Sharing out the kinetic energy in HeH₃⁴⁺ as a fork

Nucleus 1 (charge 1) is at (0,0,0); nuclei 2,3 (charge 1) are at height z = 0.8, 0.4 from the z axis, at azimuths 0° and 180°; nucleus 4 (charge 2) is at (0,0,−0.8). They are held fixed. An electron in ℝ³, at distances r₁, …, r₄ from them, has H = −½Δ − 1/r₁ − 1/r₂ − 1/r₃ − 2/r₄ in atomic units. How well do fragments of fewer than 4 nuclei bound its ground energy E from below?

Bounds are rounded outwards (lower ones down, upper ones up). Gaps, and the percentages of them closed, come from the printed bounds.

The point group C₂v makes the sites within {2,3} equivalent. The distances are
site | to 1 | to 2 | to 3 | to 4
1 | 0 | 0.894 | 0.894 | 0.8
2 | 0.894 | 0 | 0.8 | 1.65
4 | 0.8 | 1.65 | 1.65 | 0

If H is an average of Hamiltonians with charges on fewer sites, E is at least the average of their ground energies, since H's ground state is a trial state for each of these fragments. If each fragment's weight is shared among its images under C₂v, it's enough to match the total charges 1 on {1}, 2 on {2,3} and 2 on {4}. Single atoms do best with charge 5 each and the weights 1/5, 2/5 and 2/5, which gives E ≥ −12.5. For more sites, a search with linear programs picks weights, and charges in steps of 0.5. Pairs are certified in spheroidal coordinates, larger fragments by Birman–Schwinger.

With nearest-neighbour pairs:
−½Δ − 1.5/r₁ − 3/r₄ (sites 0.8 apart) ≥ −6.463, weight 2/3
−½Δ − 3/r₂ − 3/r₃ (sites 0.8 apart) ≥ −9.119, weight 1/3
The charges add up: (2/3)(1.5) = 1 on {1}; (1/3)(6) = 2 on {2,3}; (2/3)(3) = 2 on {4}. So E ≥ −(2/3)(6.463) − (1/3)(9.119) ≥ −7.349.

With all pairs:
−½Δ − 2.5/r₁ − 2/r₂ (sites 0.894 apart) ≥ −5.652, weight 1/5
−½Δ − 2.5/r₁ − 2/r₄ (sites 0.8 apart) ≥ −5.925, weight 1/5
−½Δ − 2.5/r₂ − 2.5/r₄ (sites 1.65 apart) ≥ −4.909, weight 2/5
−½Δ − 3/r₂ − 3/r₄ ≥ −6.547, weight 1/5
The charges add up: (1/5)(2.5) + (1/5)(2.5) = 1 on {1}; (1/5)(2) + (2/5)(2.5) + (1/5)(3) = 2 on {2,3}; (1/5)(2) + (2/5)(2.5) + (1/5)(3) = 2 on {4}. So E ≥ −(1/5)(5.652) − (1/5)(5.925) − (2/5)(4.909) − (1/5)(6.547) ≥ −5.589.

With triples:
−½Δ − 1/r₁ − 2/r₂ − 2/r₄ (sites 0.894, 0.8, 1.65 apart) ≥ −4.909, weight 1
Its images average to H, so E ≥ −4.909.

All 4 nuclei together, with 14 Sturmian shells each, give −4.7860 ≤ E ≤ −4.7797 in 1.6 s. Gaps are measured from −4.7797.
fragments | site sets tried | lower | gap/(−E) | previous gap closed | added time
atoms | 3 | −12.5 | 162% | – | –
nearest-neighbour pairs | 2 | −7.349 | 54% | 67% | 0.1 s
all pairs | 4 | −5.589 | 17% | 69% | 0.1 s
triples | 3 | −4.909 | 2.7% | 84% | 5.6 s

By weight, the chosen pairs are 1.33 apart, against 1.11 over all 6 pairs. Searching again without one pair and its equivalents takes −5.589 to −7.349 for {2,4}, −5.865 for {1,4} and −5.851 for {1,2}. The pair bound lets each fragment choose its own state, with these uncertified moments:
state | ⟨−½Δ⟩ | ⟨1/r⟩ at 1 | ⟨1/r⟩ at 2,3 | ⟨1/r⟩ at 4
{1,2}, charges 2.5, 2 | 3.24 | 2.27 | 1.60 | –
{1,4}, charges 2.5, 2 | 3.45 | 2.34 | – | 1.76
{2,4}, charges 2.5, 2.5 | 2.73 | – | 1.53 | 1.53
{2,4}, charges 3, 3 | 3.97 | – | 1.75 | 1.75
all 4 | 2.1 | 1.63 | 0.928 | 1.68
On average they pay 3.22 of kinetic energy for 8.81 of attraction, where the real state pays 2.1 for 6.9.

The nuclei repel by at least 8.411, so the −7.349 from nearest-neighbour pairs, unlike the atoms' bound, puts this geometry above −2, the energy of He⁺ and 3 distant bare nuclei.